Casimir bounds for spins 5/2 on a 14-site fragment of the face-centred cubic lattice

All 14 sites have spin s = 5/2. H = Σ J Sᵢ·Sⱼ over 35 bonds:
J = 1 on 1–4, 1–6, 1–8, 2–4, 2–5, 2–6, 2–7, 2–9, 3–5, 3–7, 3–10, 4–6, 4–8, 4–9, 4–11, 5–7, 5–9, 5–10, 5–12, 6–8, 6–9, 6–13, 7–9, 7–10, 7–14, 8–11, 8–13, 9–11, 9–12, 9–13, 9–14, 10–12, 10–14, 11–13, 12–14
Bound E₀, the lowest of its 7.8×10¹⁰ energies, by splitting H into solvable pieces.

Bounds, including those in the coupled state's steps, are rounded outwards (lower ones down, upper ones up). Gaps, the slack and its shares come from the printed numbers.

If H is a sum of pieces, E₀ is at least the sum of their lowest eigenvalues. S(A) sums the spins on the sites A, so S(A)² = Σ s(s+1) + 2Σ Sᵢ·Sⱼ. Two such spins of sizes a and b, coupled to c (written a ⊗ b → c), have S(A)·S(B) = [c(c+1) − a(a+1) − b(b+1)]/2. Images are under the 8 symmetries generated by (5 7)(12 14) and (1 3)(4 5)(6 7)(8 10)(11 12)(13 14).

Minimizing each bond, E₀ ≥ −35×(5/2)×(5/2 + 1) = −306.25. That would need S₉·S(2,4,5,6,7,11,12,13,14) = −9×8.75 = −78.75, below its minimum −58.75.

A star is a site with some of its neighbours. A linear program shares the couplings among stars:
  0.5 S₉·S(2,4,5,6,7,11,12,13,14) ≥ −0.5×(5/2)×(45/2 + 1) = −29.375
  0.5 S₄·S(1,2,6,8,9,11) ≥ −0.5×(5/2)×(15 + 1) = −20; likewise S₅·S(2,3,7,9,10,12), S₆·S(1,2,4,8,9,13) and S₇·S(2,3,5,9,10,14)
  0.5 S₂·S(4,5,6,7,9) ≥ −0.5×(5/2)×(25/2 + 1) = −16.875
  0.5 S₈·S(1,4,6,11,13) ≥ −0.5×(5/2)×(25/2 + 1) = −16.875; likewise S₁₀·S(3,5,7,12,14)
  0.5 S₁₁·S(4,8,9,13) ≥ −0.5×(5/2)×(10 + 1) = −13.75; likewise S₁₂·S(5,9,10,14), S₁₃·S(6,8,9,11) and S₁₄·S(7,9,10,12)
  0.5 S₁·S(4,6,8) ≥ −0.5×(5/2)×(15/2 + 1) = −10.625; likewise S₃·S(5,7,10)
Pairs in several pieces get their full J: 2×0.5 = 1 on 1–4, 1–8, 2–4, 2–9, 4–6, 4–8, 4–9, 4–11, 8–11, 9–11, 11–13 (and pairs equivalent by symmetry). So E₀ ≥ −29.375 − 4×20 − 16.875 − 2×16.875 − 4×13.75 − 2×10.625 = −236.25. No weights do better: ⟨Sᵢ·Sⱼ⟩ = −6.25 on 1–4, 2–4, 4–8, 4–9, 4–11, 8–11, 9–11; −8.75 on 1–8, 2–9, 4–6, 11–13 (and images) obeys all such inequalities at this energy. But it makes S(1,4,6,8)² = 35 + 2×(−4×6.25 − 2×8.75) = −50, below its minimum 0.

Adding triangles and tetrahedra:
  S₂·S(4,5,6,7,9) ≥ −(5/2)×(25/2 + 1) = −33.75
  0.5 S(1,4,6,8)² ≥ 0; likewise S(3,5,7,10)²
  0.5 S(4,9,11)² ≥ 0.5×(1/2)×(3/2) = 0.375; likewise S(5,9,12)², S(6,9,13)² and S(7,9,14)²
  0.5 S(8,11,13)² ≥ 0.5×(1/2)×(3/2) = 0.375; likewise S(10,12,14)²
Subtract the squares' s(s+1) terms, 13×8.75 = 113.75. So E₀ ≥ −33.75 + 4×0.375 + 2×0.375 − 113.75 = −145.25. Bicliques such as S(2,9)·S(4,5,6,7) gain nothing.

S(A)², S(B)² and S(A)·S(B) commute, so mixed pieces are solvable too, bonded or not:
  S₂·S(4,5,6,7,9) + 0.18 S(4,5,6,7,9)² is least at 5/2 ⊗ 13/2 → 4: (−18.75) + 0.18×48.75 = −9.975
  −0.18 S(4,6)·S(2,5,7) + 0.06 S(4,6)² + 0.09 S(2,5,7)² is least at 5 ⊗ 9/2 → 19/2: −0.18×22.5 + 0.06×30 + 0.09×24.75 = −0.0225 [2 images]
  0.29 S₉·S(4,6,11,13) + 0.05 S(4,6,11,13)² is least at 5/2 ⊗ 7 → 9/2: 0.29×(−20) + 0.05×56 = −3 [2 images]
  0.36 S₁₁·S(4,8,9,13) + 0.09 S(4,8,9,13)² is least at 5/2 ⊗ 5 → 5/2: 0.36×(−15) + 0.09×30 = −2.7 [4 images]
  S₁·S(4,6,8) + 0.28 S(4,6,8)² is least at 5/2 ⊗ 7/2 → 1: (−11.25) + 0.28×15.75 = −6.84 [2 images]
  0.17 S(4,11)·S(8,9) + 0.16 S(4,11)² − 0.09 S(8,9)² is least at 3 ⊗ 5 → 2: 0.17×(−18) + 0.16×12 − 0.09×30 = −3.84 [4 images]
  0.09 S(4,13)·S(8,11) − 0.06 S(4,13)² + 0.1 S(8,11)² is least at 5 ⊗ 2 → 3: 0.09×(−12) − 0.06×30 + 0.1×6 = −2.28 [4 images]
  −0.16 S₄·S(6,13) + 0.065 S(6,13)² is least at 5/2 ⊗ 3 → 11/2: −0.16×7.5 + 0.065×12 = −0.42 [4 images]
Pairs in several pieces get their full J: 1 + 0.18 − 0.18 = 1 on 2–4; 0.36 − 2×0.18 = 0 on 4–5; 0.56 + 0.36 + 0.18 + 0.12 + 0.1 − 2×0.16 = 1 on 4–6; 0.56 + 0.18 + 0.17 + 0.09 = 1 on 4–8; 0.36 + 0.29 + 0.18 + 0.17 = 1 on 4–9, 9–11; 0.36 + 0.32 + 0.13 + 0.1 + 0.09 = 1 on 4–11; 0.18 + 0.1 − 0.12 − 0.16 = 0 on 4–13; 2×0.18 − 2×0.18 = 0 on 8–9; 0.36 + 0.2 + 0.18 + 0.17 + 0.09 = 1 on 8–11; 2×0.36 + 0.1 + 2×0.09 = 1 on 11–13 (and pairs equivalent by symmetry). Subtract the squares' s(s+1) terms, 6.6×8.75 = 57.75. So E₀ ≥ −9.975 − 2×0.0225 − 2×3 − 4×2.7 − 2×6.84 − 4×3.84 − 4×2.28 − 4×0.42 − 57.75 = −124.41.

Any state's mean energy bounds E₀ from above. A collinear state with 4, 5, 6, 7, 11, 12 down frustrates 1–8, 2–9, 3–10, 4–6, 4–11, 5–7, 5–12, 8–13, 9–13, 9–14, 10–14 and gives −24×6.25 + 11×6.25 = −81.25. In a coupled state Sᵢ acts as gᵢS(A) (projection theorem), with g = 1 at first. Joining A to B adds the energy K times the product S(A)·S(B), where K = Σ J gᵢgⱼ over the bonds between them:
  Align S(3,8,9) to 15/2: g = 1/3.
  Align S(4,6) to 5: g = 1/2, inner bonds 1×6.25 = 6.25.
  Align S(5,7) to 5: g = 1/2, inner bonds 1×6.25 = 6.25.
  S₁₁ with S₁₃, 5/2 ⊗ 5/2 → 2: product (6 − 8.75 − 8.75)/2 = −5.75, K = 1, energy −5.75; g scales by 1/2 and 1/2.
  S(3,8,9) with S(11,13), 15/2 ⊗ 2 → 11/2: product (35.75 − 63.75 − 6)/2 = −17, K = 4×1×(1/3)×(1/2) = 2/3, energy −34/3; g scales by (63.75 − 17)/35.75 = 17/13 and −4/13.
  S₁₂ with S₁₄, 5/2 ⊗ 5/2 → 2: product (6 − 8.75 − 8.75)/2 = −5.75, K = 1, energy −5.75; g scales by 1/2 and 1/2.
  S(3,8,9,11,13) with S₁₀, 11/2 ⊗ 5/2 → 8: product (72 − 35.75 − 8.75)/2 = 13.75, K = 1×(17/39) = 17/39, energy 935/156; g scales by (35.75 + 13.75)/72 = 11/16 and 5/16.
  S(3,8,9,10,11,13) with S(12,14), 8 ⊗ 2 → 6: product (42 − 72 − 6)/2 = −18, K = 2×1×(187/624)×(1/2) + 2×1×(5/16)×(1/2) = 191/312, energy −573/52; g scales by (72 − 18)/42 = 9/7 and −2/7.
  S₂ with S(3,8…14), 5/2 ⊗ 6 → 17/2: product (80.75 − 8.75 − 42)/2 = 15, K = 1×(561/1456) = 561/1456, energy 8415/1456; g scales by (8.75 + 15)/80.75 = 5/17 and 12/17.
  S(2,3,8…14) with S(5,7), 17/2 ⊗ 5 → 7/2: product (15.75 − 80.75 − 30)/2 = −47.5, K = 2×1×(5/17)×(1/2) + 4×1×(99/364)×(1/2) + 2×1×(135/476)×(1/2) + 2×1×(−12/119)×(1/2) = 6317/6188, energy < −48.490; g scales by (80.75 − 47.5)/15.75 = 19/9 and −10/9.
  S₁ with S(2,3,5,7…14), 5/2 ⊗ 7/2 → 6: product (42 − 8.75 − 15.75)/2 = 8.75, K = 1×(209/364) = 209/364, energy 1045/208; g scales by (8.75 + 8.75)/42 = 5/12 and 7/12.
  S(1,2,3,5,7…14) with S(4,6), 6 ⊗ 5 → 1: product (2 − 42 − 30)/2 = −35, K = 2×1×(5/12)×(1/2) + 2×1×(665/1836)×(1/2) + 4×1×(209/624)×(1/2) + 2×1×(−209/1768)×(1/2) > 1.33052, energy < −46.568.
So E₀ ≤ 2×6.25 − 2×5.75 − 34/3 + 935/156 − 573/52 + 8415/1456 − 48.490 + 1045/208 − 46.568 < −99.61, with S = 1.

method | certified E₀ | relative gap to −108.16
35 bonds | ≥ −306.25 | 183%
+ 860 stars | ≥ −236.25 | 118%
+ 32 triangles and tetrahedra | ≥ −145.25 | 34%
+ 113 bicliques | ≥ −145.25 | 34%
23 pieces as above | ≥ −124.41 | 15%
best mixed pieces found on pairs, ≤ 6 connected sites, stars or bicliques (0.7 s) | ≥ −120.50 | 11%
SDP, ⟨O†O⟩ ≥ 0 for O linear in the spins (28 moments, <0.1 s) | ≥ −132.38 | 22%
SDP, O quadratic (888 moments, 1 s) | ≥ −111.26 | 2.9%
collinear | ≤ −81.25 | 25%
coupled | ≤ −99.61 | 7.9%
matrix-product state (80 multiplets kept, S = 1, 10 s) | ≤ −108.16 | 0

Uncertified ⟨Sᵢ·Sⱼ⟩, averaged over images, in the matrix-product state (coupled state in brackets): −6.17 (−6.88) on 1–4, 3.79 (5.51) on 1–8, −6.10 (−6.66) on 2–4, 5.77 (5.78) on 2–9, 3.89 (6.25) on 4–6, −5.08 (−6.30) on 4–8, −5.57 (−6.16) on 4–9, −0.33 (2.23) on 4–11, −3.83 (−2.82) on 8–11, −3.13 (−2.77) on 9–11, −4.23 (−5.75) on 11–13. The last split's slack, −108.16 + 124.41 = 16.25, divides among its pieces by how far their means in that state (from unrounded correlations) exceed their minima:
piece | mean | minimum | share with images
S₁·S(4,6,8) + 0.28 S(4,6,8)² | −4.7 | −6.84 | 26%
0.17 S(4,11)·S(8,9) + 0.16 S(4,11)² − 0.09 S(8,9)² | −2.91 | −3.84 | 23%
−0.18 S(4,6)·S(2,5,7) + 0.06 S(4,6)² + 0.09 S(2,5,7)² | 1.18 | −0.0225 | 15%
0.09 S(4,13)·S(8,11) − 0.06 S(4,13)² + 0.1 S(8,11)² | −1.82 | −2.28 | 11%
0.36 S₁₁·S(4,8,9,13) + 0.09 S(4,8,9,13)² | −2.32 | −2.7 | 9%
0.29 S₉·S(4,6,11,13) + 0.05 S(4,6,11,13)² | −2.50 | −3 | 6%
S₂·S(4,5,6,7,9) + 0.18 S(4,5,6,7,9)² | −9.19 | −9.975 | 5%
−0.16 S₄·S(6,13) + 0.065 S(6,13)² | −0.24 | −0.42 | 4%
Rounding makes the shares total 99%.